Josephson array at offset charge 1/2 on the body-centred tetragonal lattice: moment bootstrap

On the infinite body-centred tetragonal lattice (square layers, each site above the centre of a square), each site has a phase θ and an integer charge n = −i∂/∂θ. A site has 4 in-plane bonds and 8 interlayer bonds. With ν = n − 1/2 and θ_ij = θ_i − θ_j,
H = ½ Σ ν_i² − 0.1 Σ_in-plane cos θ_ij − 0.025 Σ_interlayer cos θ_ij.
Bound the ground-state energy per site, e.

Bounds and proved ranges are rounded outwards (lower ends down, upper ends up). Gaps come from the rounded bounds.

A first lower bound is an uncertainty relation. Let C + iS = 0.1 Σ_in-plane exp i(θ − θ_j) + 0.025 Σ_interlayer exp i(θ − θ_j) around a site, so that C² + S² ≤ 0.36. For A = ν − i(2/3)S, A†A ≥ 0 reads ν² ≥ (2/3)C − (4/9)S². A site's energy is at least ½ν² − ½C ≥ (2/9)C² − (1/6)C − 0.08, so e ≥ −0.11125. Using instead ν² ≥ 1/4 and C ≤ 0.6 gives −0.175.

Trial states give the upper bounds 0.0258 from a mean-field product with ⟨n⟩ = 0.50 and |⟨exp iθ⟩| = 0.64; 0.0240 from a product of clusters of 4 sites.

The bootstrap works with the moments of a large periodic lattice's ground state, which stays a ground state when averaged over the space group, complex conjugation, the global phase and (θ, ν) → (−θ, −ν). Let 1 be a neighbour of site 0 across an in-plane bond and 2 be a neighbour across an interlayer bond, with a prime for another such neighbour, and average over the choices. Products are Weyl-ordered. Then
e = ½⟨ν²⟩ − 0.2⟨cos(θ₀ − θ₁)⟩ − 0.1⟨cos(θ₀ − θ₂)⟩.
Minimizing this under constraints that the ground state obeys gives a lower bound. For any operators O, the matrix ⟨O†O′⟩ is positive (positivity), and ⟨[H, O]⟩ = 0 (stationarity). As no O can lower the energy, the matrix G(O, O′) = ½⟨O†[H, O′] + O′†[H, O]⟩ is positive too (stability). For example,
⟨[H, ν₀ exp i(θ₀ − θ₁)]⟩ = −0.05 − 0.15⟨cos(θ₁ − θ₁′)⟩ − 0.1⟨cos(θ₁ − θ₂)⟩ − ⟨ν₀ν₁ cos(θ₀ − θ₁)⟩ + ⟨ν₀² cos(θ₀ − θ₁)⟩ + 0.05⟨cos(2θ₀ − 2θ₁)⟩ + 0.15⟨cos(2θ₀ − θ₁ − θ₁′)⟩ + 0.1⟨cos(2θ₀ − θ₁ − θ₂)⟩ = 0
⟨[H, ν₀ exp i(θ₀ − θ₂)]⟩ = −0.0125 − 0.2⟨cos(θ₁ − θ₂)⟩ − 0.0875⟨cos(θ₂ − θ₂′)⟩ − ⟨ν₀ν₂ cos(θ₀ − θ₂)⟩ + ⟨ν₀² cos(θ₀ − θ₂)⟩ + 0.0125⟨cos(2θ₀ − 2θ₂)⟩ + 0.2⟨cos(2θ₀ − θ₁ − θ₂)⟩ + 0.0875⟨cos(2θ₀ − θ₂ − θ₂′)⟩ = 0
G(ν, ν) = 0.2⟨cos(θ₀ − θ₁)⟩ + 0.1⟨cos(θ₀ − θ₂)⟩
G(exp(iθ), exp(iθ)) = 1/2
G(ν exp(iθ), ν exp(iθ)) = 1/8 + (3/2)⟨ν²⟩ + 0.2⟨cos(θ₀ − θ₁)⟩ + 0.1⟨cos(θ₀ − θ₂)⟩
G(exp(iθ), ν exp(iθ)) = 1/4 + ⟨ν²⟩

The first rung is positivity for the operators 1, ν₀, and ν_j and exp ±iθ_0j for the 12 neighbours j of site 0. Later rungs add stationarity and stability, which grow with the moments in use, and these groups of operators (not counting any that the first rung has):
phases (13 operators): exp iθ within one step
doubles (24 operators): exp 2iθ_ij on bonds at site 0
kicks (74 operators): exp iθ_i times 1, ν_i, ν_j or exp iθ_ij on the same bonds
currents (48 operators): ν_i exp ±iθ_ij there
integers: ⟨O†N(N − 1)O′⟩ is positive for phase factors O, as N = n₀ or n₀ + n_j is a whole number
Each dual certificate is checked in interval arithmetic. Its residual is controlled by a priori bounds from ⟨ν²⟩ ≤ 0.86, which holds because e is at most the energy of n = 0.

Each row keeps the earlier constraints. Where there was a choice, the first column shows the gap that each candidate would leave, and the best was taken. Gaps to 0.0240 are relative to the best trial state's gain over the state n = 0, which is 1/8 − 0.0240 = 0.1010.
gap if added | added | moments | largest matrix | e ≥ | gap | seconds (other candidates excluded)
– | first rung | 28 | 38 | −0.0675 | 91% | 0.04
phases 91%, doubles 76%, kicks 56%, currents 57%, integers 70%, stationarity 91%, stability 91% | kicks | 101 | 74 | −0.0329 | 56% | 0.1
phases 56%, doubles 56%, currents 56%, integers 29%, stationarity 54%, stability 56% | integers | 350 | 74 | −0.0054 | 29% | 0.3
phases 29%, doubles 29%, currents 20%, stationarity 27%, stability 29% | currents | 359 | 86 | 0.0034 | 20% | 0.5
phases 20%, doubles 20%, stationarity 20%, stability 20% | doubles | 370 | 110 | 0.0040 | 20% | 0.6
phases 20%, stationarity 20%, stability 20% | stationarity | 370 | 110 | 0.0041 | 20% | 0.6
phases 20%, stability 18% | stability | 1146 | 110 | 0.0055 | 18% | 8
– | phases | 1146 | 110 | 0.0055 | 18% | 11
The last rung has 89 stationarity equations. Its gap is 52% without integers, 23% without currents, 20% without stationarity, 20% without stability, 19% without doubles and still 18% without kicks or without phases.

Some optimal moments of the first and last rungs follow. They are uncertified, and quantities at an optimum use their unrounded values. Extremizing a moment on the last rung, with the energy held below the best trial state's, proves a range for it. A dash marks a first-rung moment that isn't in e, or a range that wasn't calculated.
moment | first rung | last rung | proved range
⟨ν²⟩ | 0.111 | 0.288 | 0.262 to 0.353
⟨cos(θ₀ − θ₁)⟩ | 0.43 | 0.47 | 0.35 to 0.53
⟨cos(θ₀ − θ₂)⟩ | 0.36 | 0.44 | 0.18 to 0.50
⟨ν₀ν₁⟩ | – | −0.040 | –
⟨cos(2θ₀ − 2θ₁)⟩ | – | 0.031 | –
At the last optimum, G(exp(iθ), ν exp(iθ))² ≤ G(exp(iθ), exp(iθ)) G(ν exp(iθ), ν exp(iθ)) reads 0.538² ≤ 0.500 × 0.695. In all, 0.0055 ≤ e ≤ 0.0240.

With kicks, integers, currents, doubles and stationarity added, at other Josephson couplings:
factor | e ≥ | trial state's e | ⟨ν²⟩
1/4 | 0.0989 | 0.1045 | 0.249 to 0.271
1/2 | 0.070 | 0.081 | 0.249 to 0.299
2 | −0.155 | −0.119 | 0.31 to 0.52
4 | −0.533 | −0.496 | 0.51 to 0.75